Critical couplings of the finite-range well (1 − r³)², from Birman–Schwinger traces

In the continuum in three dimensions, H = −∇² − g v(r) (ħ = 1, mass ½), with v(r) = (1 − r³)² for r < 1 and v = 0 beyond. Bound states with ℓ = 0 appear at couplings g₁ < g₂ < …. Bound the first two from the sums Tₙ = Σⱼ gⱼ⁻ⁿ, then repeat for ℓ = 1 and for ℓ = 2.

Bounds are rounded outwards (lower ones down, upper ones up). Percentages come from the printed numbers.

At zero energy the radial function is f, with f″ + 2f′/r = −g v f and f(0) = 1. It joins 1/r at r = 1 when the Jost function D(g) = f(1) + f′(1) vanishes. In f = Σ(−g)ⁿfₙ, with f₀ = 1, the step from v fₙ to fₙ₊₁ turns r^p into r^(p+2)/((p + 2)(p + 3)). With D = Σ(−g)ⁿdₙ, so that dₙ₊₁ = ∫₀¹ r v fₙ dr:

v f₀ = 1 − 2r³ + r⁶
f₁ = r²/6 − r⁵/15 + r⁸/72
d₁ = 1/2 − 2/5 + 1/8 = 9/40 = 0.225
v f₁ = r²/6 − 2r⁵/5 + 113r⁸/360 − 17r¹¹/180 + r¹⁴/72
f₂ = r⁴/120 − r⁷/140 + 113r¹⁰/39600 − 17r¹³/32760 + r¹⁶/19584
d₂ = 1/24 − 2/35 + 113/3600 − 17/2340 + 1/1152 = 2771/291200 ≈ 0.009515797
d₃ ≈ 0.0001664233, d₄ ≈ 1.585244×10⁻⁶, d₅ ≈ 9.490332×10⁻⁹

Decimals are shown rounded, and later steps use unrounded values. D is the determinant Π(1 − g/gⱼ) of a positive kernel, so T₁ = d₁, T₂ = d₁T₁ − 2d₂, and so on by Newton's identities:

T₂ = 81/1600 − 2771/145600 = 23/728 ≈ 0.0315934066
T₃ = 207/29120 − 24939/11648000 + 22837453/45741696000 = 6011/1099560 ≈ 0.00546673215
T₄ ≈ 0.001230014733 − 0.000300636434 + 0.000037445244 − 6.340977×10⁻⁶ ≈ 0.000960482566
T₅ ≈ 0.000169036916

Positivity means Tₙ^(−1/n) < g₁ < Tₙ₋₁/Tₙ. By Bonferroni's inequalities, the first zero of D cut off at order n is a lower bound for odd n and an upper one for even n. A validated node count gives 5.68076198 < g₁ < 5.68076199, and brackets give each printed bound's relative error, from the middle of that interval.

n | Tₙ^(−1/n) | Tₙ₋₁/Tₙ | zero at order n
1 | 4.44 (22%) | none | 4.44 (22%)
2 | 5.626 (0.96%) | 7.13 (26%) | 5.94 (4.6%)
3 | 5.6766 (0.073%) | 5.780 (1.7%) | 5.668 (0.22%)
4 | 5.68038 (0.0067%) | 5.692 (0.20%) | 5.68118 (0.0074%)
5 | 5.680723 (0.00069%) | 5.6821 (0.024%) | 5.6807522 (0.00017%)

Four traces also define a 2×2 Ritz problem, (T₁ − gT₂)(T₃ − gT₄) = (T₂ − gT₃)², or g² − 94.38898g + 504.3359 = 0. Its roots G₁ ≈ 5.68565 and G₂ ≈ 88.703 give g₁ ≤ 5.6857, 2.3 times closer than T₃/T₄, and g₂ ≤ 88.8. Taking G₂⁻⁴ ≈ 1.62×10⁻⁸ out of T₄ raises that trace's bound from 5.680383 to g₁ ≥ 5.680407, which removes 6.3% of its error. Taking G₁⁻² ≈ 0.030934 out of T₂ gives g₂ ≥ 38.9, which is 13% below the node count's g₂ ≈ 44.688.

For ℓ = 1, the divisor is (p + 2)(p + 5) and D = f(1) + f′(1)/3:
v f₀ = 1 − 2r³ + r⁶
f₁ = r²/10 − r⁵/20 + r⁸/88
d₁ = 1/6 − 2/15 + 1/24 = 3/40 = 0.075
v f₁ = r²/10 − r⁵/4 + 93r⁸/440 − 4r¹¹/55 + r¹⁴/88
f₂ = r⁴/280 − r⁷/280 + 93r¹⁰/57200 − r¹³/2860 + r¹⁶/26752
d₂ = 1/120 − 1/84 + 31/4400 − 4/2145 + 1/4224 = 5913/3203200 ≈ 0.001845967
d₃ ≈ 0.00002250687, d₄ ≈ 1.636259×10⁻⁷
T₂ = 9/1600 − 5913/1601600 = 387/200200 ≈ 0.001933067
T₃ = 1161/8008000 − 17739/128128000 + 493123/7303296000 = 16901/228228000 ≈ 0.00007405314
T₄ ≈ 5.5539855×10⁻⁶ − 3.5683769×10⁻⁶ + 1.6880152×10⁻⁶ − 6.545037×10⁻⁷ ≈ 3.019120×10⁻⁶
Then g² − 236.4059g + 5158.302 = 0, so 23.990 ≤ g₁ ≤ 24.33 and, from T₂, 64.2 ≤ g₂ ≤ 213.

For ℓ = 2, the divisor is (p + 2)(p + 7) and D = f(1) + f′(1)/5:
v f₀ = 1 − 2r³ + r⁶
f₁ = r²/14 − r⁵/25 + r⁸/104
d₁ = 1/10 − 2/25 + 1/40 = 9/200 = 0.045
v f₁ = r²/14 − 32r⁵/175 + 2931r⁸/18200 − 77r¹¹/1300 + r¹⁴/104
f₂ = r⁴/504 − 8r⁷/3675 + 977r¹⁰/910000 − 77r¹³/304200 + r¹⁶/34944
d₂ = 1/280 − 32/6125 + 2931/910000 − 77/84500 + 1/8320 = 514593/662480000 ≈ 0.0007767676
d₃ ≈ 7.228998×10⁻⁶, d₄ ≈ 4.229132×10⁻⁸
T₂ = 81/40000 − 514593/331240000 = 19521/41405000 ≈ 0.0004714648
T₃ = 175689/8281000000 − 4631337/132496000000 + 3694423/170352000000 = 712/89578125 ≈ 7.948369×10⁻⁶
T₄ ≈ 3.5767661×10⁻⁷ − 3.6621858×10⁻⁷ + 3.2530493×10⁻⁷ − 1.6916530×10⁻⁷ ≈ 1.475977×10⁻⁷
Then g² − 451.5256g + 21121.12 = 0, so 51.02 ≤ g₁ ≤ 53.0 and, from T₃, 93 ≤ g₂ ≤ 399.

In these two cases node counts give g₁ ≈ 24.036 and 51.376, and g₂ ≈ 82.156 and 128.18, so g₂/g₁ goes from 7.87 to 3.42 and 2.49. Bargmann's 1/T₁ now falls short of g₁ by 45% and 57%, and T₂^(−1/2) by 5.4% and 10%. These intervals don't order the second ℓ = 0 level and the first ℓ = 2 level, which the node count puts at g ≈ 44.688 and 51.376.